Ising triangular tube, with J₁, J₂, J₃, J₄ and h

Each cell of an infinite triangular tube has spins a, b and c, each ±1. A prime marks a spin of the previous cell. The energy is the sum over cells of w = J₁(ab + bc + ac) + J₂(aa′ + bb′ + cc′) + J₃(ab′ + bc′ + ca′) + J₄(aba′b′ + bcb′c′ + aca′c′) − h(a + b + c). Bound the least energy per cell, E₀, over all sequences, for (J₁, J₂, J₃, J₄, h) = (−1, 3, −3, 1, 5), (1, 1, 3, 2, 10) and (2, −2, 2, 1, 2).

A sequence is a walk v → v′ on 8 states, the last cell, and w(x) is the cost of appending x. For any function u, u(v′) − u(v) telescopes, so E₀ ≥ min [w + u(v′) − u(v)] over all steps. Any cycle's mean cost is an upper bound, and the best u reaches the minimum mean cycle.

For (−1, 3, −3, 1, 5), no step is cheaper than appending +++ to ++−, so E₀ ≥ −3 + 3 − 3 − 1 − 15 = −19. Let fₖ(v) = min [w + fₖ₋₁(v′)], with f₀ = 0, be the least cost of k steps from v.

v | w(+++) | w(++−) | w(+−+) | w(+−−) | w(−++) | w(−+−) | w(−−+) | w(−−−) | f₁ | f₂ | f₃ | f₄
+++ | −15 | −5 | −5 | 5 | −5 | 5 | 5 | 15 | −15 | −30 | −45 | −60
++− | −19 | 11 | −17 | 5 | −5 | 17 | −3 | 11 | −19 | −36 | −53 | −70
+−+ | −19 | −5 | 11 | 17 | −17 | −3 | 5 | 11 | −19 | −36 | −53 | −70
+−− | −19 | 7 | −5 | 21 | −13 | 5 | −7 | 11 | −19 | −34 | −49 | −66
−++ | −19 | −17 | −5 | −3 | 11 | 5 | 17 | 11 | −19 | −36 | −53 | −70
−+− | −19 | −5 | −13 | −7 | 7 | 21 | 5 | 11 | −19 | −34 | −49 | −66
−−+ | −19 | −13 | 7 | 5 | −5 | −7 | 21 | 11 | −19 | −34 | −49 | −66
−−− | −15 | −5 | −5 | 5 | −5 | 5 | 5 | 15 | −15 | −30 | −45 | −60

Cutting the walk into free pieces of k steps gives E₀ ≥ min fₖ/k = −19, −18, −53/3, −35/2. Karp's algorithm finds the cycle (++− +−+ −++), which gives E₀ ≤ −17, leaving gaps of 5.3%, 2.6%, 1.8%, 1.3%. Gaps are relative to the full range of the energy per cell, from the minimum to the maximum mean cycle, 38. Take u = min [fₖ + 17k] over k = 0 to 4. Then no excess Δ = w + u(v′) − u(v) + 17 is negative:

v | u | Δ(+++) | Δ(++−) | Δ(+−+) | Δ(+−−) | Δ(−++) | Δ(−+−) | Δ(−−+) | Δ(−−−)
+++ | 0 | 2 | 10 | 10 | 20 | 10 | 20 | 20 | 32
++− | −2 | 0 | 28 | 0 | 22 | 12 | 34 | 14 | 30
+−+ | −2 | 0 | 12 | 28 | 34 | 0 | 14 | 22 | 30
+−− | −2 | 0 | 24 | 12 | 38 | 4 | 22 | 10 | 30
−++ | −2 | 0 | 0 | 12 | 14 | 28 | 22 | 34 | 30
−+− | −2 | 0 | 12 | 4 | 10 | 24 | 38 | 22 | 30
−−+ | −2 | 0 | 4 | 24 | 22 | 12 | 10 | 38 | 30
−−− | 0 | 2 | 10 | 10 | 20 | 10 | 20 | 20 | 32

Δ vanishes along −++ → ++− → +−+ → −++, which repeats (++− +−+ −++), so E₀ = 3J₃ − J₁ − J₂ − J₄ − h = −17. No other cycle ties. A cheapest fault, …(++− +−+ −++) +++ −++ (++− +−+ −++)…, pays 10 on +++ → −++. Now vary J₃ alone. As E₀ is concave, certificates at the crossings and limits (not shown) prove the whole table.

a ground state | E₀ | range
(++− +−+ −++) | 3J₃ − 8 | J₃ ≤ −1/2
(+++ +−−) | −10 − J₃ | −1/2 ≤ J₃ ≤ 1/2
(+++ −−−) | −9 − 3J₃ | J₃ ≥ 1/2

For (1, 1, 3, 2, 10), no step is cheaper than appending +++ to +−−, so E₀ ≥ 3 − 1 − 3 − 2 − 30 = −33.

v | w(+++) | w(++−) | w(+−+) | w(+−−) | w(−++) | w(−+−) | w(−−+) | w(−−−) | f₁ | f₂ | f₃ | f₄
+++ | −9 | −9 | −9 | 3 | −9 | 3 | 3 | 27 | −9 | −34 | −51 | −68
++− | −25 | −5 | −5 | 11 | −17 | −1 | 15 | 27 | −25 | −42 | −59 | −76
+−+ | −25 | −17 | −5 | −1 | −5 | 15 | 11 | 27 | −25 | −42 | −59 | −76
+−− | −33 | −21 | −9 | 15 | −5 | 3 | 15 | 35 | −33 | −46 | −67 | −84
−++ | −25 | −5 | −17 | 15 | −5 | 11 | −1 | 27 | −25 | −42 | −59 | −76
−+− | −33 | −9 | −5 | 15 | −21 | 15 | 3 | 35 | −33 | −46 | −67 | −84
−−+ | −33 | −5 | −21 | 3 | −9 | 15 | 15 | 35 | −33 | −46 | −67 | −84
−−− | −33 | −17 | −17 | 11 | −17 | 11 | 11 | 51 | −33 | −42 | −67 | −84

So E₀ ≥ min fₖ/k = −33, −23, −67/3, −21. Karp's algorithm finds the cycle (+++ ++−), which gives E₀ ≤ −17, leaving gaps of 24%, 8.8%, 7.8%, 5.9%. Gaps are relative to the full range, 68. Take u = min [fₖ + 17k] over k = 0 to 4. Then no excess Δ = w + u(v′) − u(v) + 17 is negative:

v | u | Δ(+++) | Δ(++−) | Δ(+−+) | Δ(+−−) | Δ(−++) | Δ(−+−) | Δ(−−+) | Δ(−−−)
+++ | 0 | 8 | 0 | 0 | 4 | 0 | 4 | 4 | 28
++− | −8 | 0 | 12 | 12 | 20 | 0 | 8 | 24 | 36
+−+ | −8 | 0 | 0 | 12 | 8 | 12 | 24 | 20 | 36
+−− | −16 | 0 | 4 | 16 | 32 | 20 | 20 | 32 | 52
−++ | −8 | 0 | 12 | 0 | 24 | 12 | 20 | 8 | 36
−+− | −16 | 0 | 16 | 20 | 32 | 4 | 32 | 20 | 52
−−+ | −16 | 0 | 20 | 4 | 20 | 16 | 32 | 32 | 52
−−− | −16 | 0 | 8 | 8 | 28 | 8 | 28 | 28 | 68

Δ vanishes along ++− → +++ → ++−, which repeats (+++ ++−), so E₀ = J₁ + J₂ + J₃ − J₄ − 2h = −17. Other cycles, such as (+++ +−+), (+++ −++), (+++ ++− −++) and (+++ +−+ ++−), have no excess either. In all, 9 steps on 4 states lie on such cycles. The largest eigenvalue of their adjacency matrix is the root 2.3028 of x² − x − 3, whose logarithm, 0.834, is the residual entropy per cell. Now vary h ≥ 0 alone.

a ground state | E₀ | range
(++− −+− −++ −−+ +−+ +−−) | −11 | 0 ≤ h ≤ 4
(++− −++ +−+) | −7 − h | 4 ≤ h ≤ 10
(+++ ++−) | 3 − 2h | 10 ≤ h ≤ 18
(+++) | 21 − 3h | h ≥ 18

For (2, −2, 2, 1, 2), no step is cheaper than appending ++− to +−−, so E₀ ≥ −2 − 2 − 6 − 1 − 2 = −13.

v | w(+++) | w(++−) | w(+−+) | w(+−−) | w(−++) | w(−+−) | w(−−+) | w(−−−) | f₁ | f₂ | f₃ | f₄
+++ | 3 | −5 | −5 | −1 | −5 | −1 | −1 | 15 | −5 | −14 | −27 | −36
++− | −1 | −9 | 3 | −1 | −5 | −9 | 11 | 11 | −9 | −22 | −31 | −44
+−+ | −1 | −5 | −9 | −9 | 3 | 11 | −1 | 11 | −9 | −22 | −31 | −44
+−− | −1 | −13 | −5 | −5 | 7 | −1 | 7 | 11 | −13 | −22 | −35 | −44
−++ | −1 | 3 | −5 | 11 | −9 | −1 | −9 | 11 | −9 | −22 | −31 | −44
−+− | −1 | −5 | 7 | 7 | −13 | −5 | −1 | 11 | −13 | −22 | −35 | −44
−−+ | −1 | 7 | −13 | −1 | −5 | 7 | −5 | 11 | −13 | −22 | −35 | −44
−−− | 3 | −5 | −5 | −1 | −5 | −1 | −1 | 15 | −5 | −14 | −27 | −36

So E₀ ≥ min fₖ/k = −13, −11, −35/3, −11. Karp's algorithm finds the cycle (++− −+− −++ −−+ +−+ +−−), which gives E₀ ≤ −11, leaving gaps of 7.7%, 0, 2.6%, 0. Gaps are relative to the full range, 26. Take u = min [fₖ + 11k] over k = 0 to 4. Then no excess Δ = w + u(v′) − u(v) + 11 is negative:

v | u | Δ(+++) | Δ(++−) | Δ(+−+) | Δ(+−−) | Δ(−++) | Δ(−+−) | Δ(−−+) | Δ(−−−)
+++ | 0 | 14 | 6 | 6 | 8 | 6 | 8 | 8 | 26
++− | 0 | 10 | 2 | 14 | 8 | 6 | 0 | 20 | 22
+−+ | 0 | 10 | 6 | 2 | 0 | 14 | 20 | 8 | 22
+−− | −2 | 12 | 0 | 8 | 6 | 20 | 10 | 18 | 24
−++ | 0 | 10 | 14 | 6 | 20 | 2 | 8 | 0 | 22
−+− | −2 | 12 | 8 | 20 | 18 | 0 | 6 | 10 | 24
−−+ | −2 | 12 | 20 | 0 | 10 | 8 | 18 | 6 | 24
−−− | 0 | 14 | 6 | 6 | 8 | 6 | 8 | 8 | 26

Δ vanishes along +−− → ++− → −+− → −++ → −−+ → +−+ → +−−, which repeats (++− −+− −++ −−+ +−+ +−−), so E₀ = J₂ − J₁ − 3J₃ − J₄ = −11. No other cycle ties. A cheapest fault, …(++− −+− −++ −−+ +−+ +−−) ++− ++− −+− −++ −−+ +−+ +−− (++− −+− −++ −−+ +−+ +−−)…, pays 2 on ++− → ++−. Now vary h ≥ 0 alone.

a ground state | E₀ | range
(++− −+− −++ −−+ +−+ +−−) | −11 | 0 ≤ h ≤ 4
(++−) | −7 − h | 4 ≤ h ≤ 8
(+++) | 9 − 3h | h ≥ 8